Bounds on the spin states of a linear bridge between formally t₂g¹ and t₂g² ions

The cluster has eight orbitals and seven electrons, with model parameters in eV:
- ions A and B: orbitals xz, yz and xy at ε = −2, with xz and yz raised by 1; U = 6, J = 1
- ligand L: orbitals x and y at ε = 0; no interaction
Each atom has Σ εᵢnᵢ + U Σ nᵢ↑nᵢ↓, plus Kanamori's (U − 5J/2)nᵢnⱼ − 2J Sᵢ·Sⱼ + J(c†ᵢ↑c†ᵢ↓cⱼ↓cⱼ↑ + h.c.) for each pair of its orbitals. The hopping −t Σσ (c†ᵢσ cⱼσ + h.c.) has t = 0.6 for A(xz)–L(x), A(yz)–L(y), B(xz)–L(x) and B(yz)–L(y).

E(S) is this finite model's lowest energy with total spin S, measured from −2 eV, the rounded minimum without hopping. Which spin is lowest, and how much of the Hilbert space does a proof need?

Bounds are rounded outwards (lower ones down, upper ones up, after a tiny safety margin that can shift even round values). Unless stated otherwise, differences and percentages come from the printed numbers.

Write n(s) for an atom with n electrons and spin s. The atomic multiplets used below are
- A and B: 1(1/2) at −2; 2(1) at 0; 2(0) at 2; 3(3/2) at 5; 3(1/2) at 8 and 10
- L: 0 for any filling

Sort the states of spin S into classes by the multiplet on each atom, merging classes that differ by a symmetry of the bond pattern. If a state's parts have lengths xₖ, then ⟨H⟩ ≥ Σ fₖxₖ² − 2Σ τₖₗxₖxₗ, where fₖ is class k's atomic energy and τₖₗ, for l < k, is the norm of the hopping between two classes. So this comparison matrix's lowest eigenvalue bounds E(S) from below. H also conserves the parity of the electron count in each of {A(xz), L(x), B(xz)}, {A(yz), L(y), B(yz)}, A(xy) and B(xy), so each parity sector can have its own matrix, and E(S) is at least the least of their bounds. Numerically a lowest state lies in (even, odd, odd, odd) for S = 1/2 and (odd, even, odd, odd) for S = 3/2. There the matrix has 41 classes for S = 1/2 and 34 classes for S = 3/2, of which the table lists the main ones.

class | A L B | f | τ to earlier rows, S = 1/2 | τ to earlier rows, S = 3/2 | x² at the bound, S = 3/2 | true weight
1 | 2(1) 4(0) 1(1/2) | 0 | – | – | 0.736 | 0.770
2 | 2(0) 4(0) 1(1/2) | 2 | – | no such state | – | –
3 | 2(1) 3(1/2) 2(1) | 2 | 1.12 to 1 | 1.20 to 1 | 0.205 | 0.185
4 | 2(1) 3(1/2) 2(0) | 4 | 0.600 to 1, 1.04 to 2 | 0.600 to 1 | 0.018 | 0.015
5 | 3(3/2) 3(1/2) 1(1/2) | 5 | 0.693 to 1 | 0.693 to 1 | 0.015 | 0.014
6 | 3(3/2) 2(0) 2(1) | 7 | 0.693 to 3, 0.735 to 5 | 0.775 to 3, 0.735 to 5 | 0.004 | 0.0008
7 | 3(3/2) 2(1) 2(1) | 7 | 1.13 to 3, 0.600 to 5 | 1.17 to 3, 0.735 to 5 | 0.007 | 0.005
8 | 3(1/2) 3(1/2) 1(1/2) | 8 | 0.648 to 1, 0.949 to 2 | 0.648 to 1 | 0.005 | 0.005
9 | 3(3/2) 2(1) 2(0) | 9 | 0.980 to 4, 0.424 to 5 | 0.775 to 4, 0.424 to 5 | 0.0003 | 0.00008
10 | 3(1/2) 2(0) 2(1) | 10 | 0.894 to 3, 0.671 to 4, 0.735 to 8 | 0.996 to 3, 0.671 to 4, 0.735 to 8 | 0.003 | 0.002
11 | 3(1/2) 2(1) 2(1) | 10 | 0.735 to 3, 0.900 to 4, 0.735 to 8 | 0.794 to 3, 0.900 to 4, 0.600 to 8 | 0.003 | 0.0006
12 | 3(1/2) 3(1/2) 1(1/2) | 10 | 0.424 to 1, 0.424 to 2 | 0.424 to 1 | 0.001 | 0.001
13 | 3(1/2) 2(0) 2(1) | 12 | 0.600 to 3, 0.300 to 4, 0.735 to 12 | 0.671 to 3, 0.300 to 4, 0.735 to 12 | 0.0009 | 0.0007
14 | 3(1/2) 2(1) 2(1) | 12 | 0.663 to 3, 0.520 to 4, 0.735 to 12 | 0.700 to 3, 0.520 to 4, 0.600 to 12 | 0.001 | 0.00008
the rest | … | … | … | … | 0.001 | 0.0004

With their entries unrounded, the whole matrices' lowest eigenvalues are at least −0.846 and −0.902. Next, keep all states below a cut in f. Alone they give an upper bound. Keeping their coupling to the rest, whose own block is replaced by floors from its comparison matrix, gives a lower bound. For S = 3/2 the cuts keep 4, 34, 114, 312 and 706 of 1344 states. The last row is a verified diagonalization, and the others took 57 s in all.

method | E(1/2) | E(3/2)
classes by charge alone | ≥ −1.037 | ≥ −0.981
classes by multiplet | ≥ −0.846 | ≥ −0.902
classes by multiplet and parity | ≥ −0.846 | ≥ −0.902
cut at 1 eV | [−0.846, 0.001] | [−0.902, 0.001]
cut at 3 eV | [−0.846, −0.503] | [−0.902, −0.562]
cut at 6 eV | [−0.825, −0.641] | [−0.902, −0.695]
cut at 10 eV | [−0.775, −0.721] | [−0.836, −0.778]
cut at 16 eV | [−0.771, −0.767] | [−0.833, −0.829]
all states | [−0.7704, −0.7703] | [−0.8323, −0.8322]

For S = 3/2 the multiplet bound in the sector shown misses the last row's upper end by 0.0698 eV, or 8.4% of |E(3/2)|, which measures the gain from hopping. Making the true state's couplings between classes all negative accounts for <0.1% of the unrounded slack; that part is interference around loops of classes. The ground state is a quartet, as the same diagonalization puts the spins not shown at or above 1.74 eV, and the doublet is 61.8 to 62.0 meV higher. Given its upper bound, the rows down to the cut at 6 eV already exclude the other spin shown.

With every hopping scaled, the bound by multiplet and parity and a Lanczos vector give these brackets.

factor | E(1/2) | E(3/2) | width/|E(3/2)|
0.25 | [−0.05519, −0.05475] | [−0.06063, −0.06019] | 0.73%
0.5 | [−0.2185, −0.2121] | [−0.2382, −0.2320] | 2.7%
1.5 | [−1.833, −1.557] | [−1.905, −1.665] | 14%
2 | [−3.124, −2.502] | [−3.182, −2.654] | 20%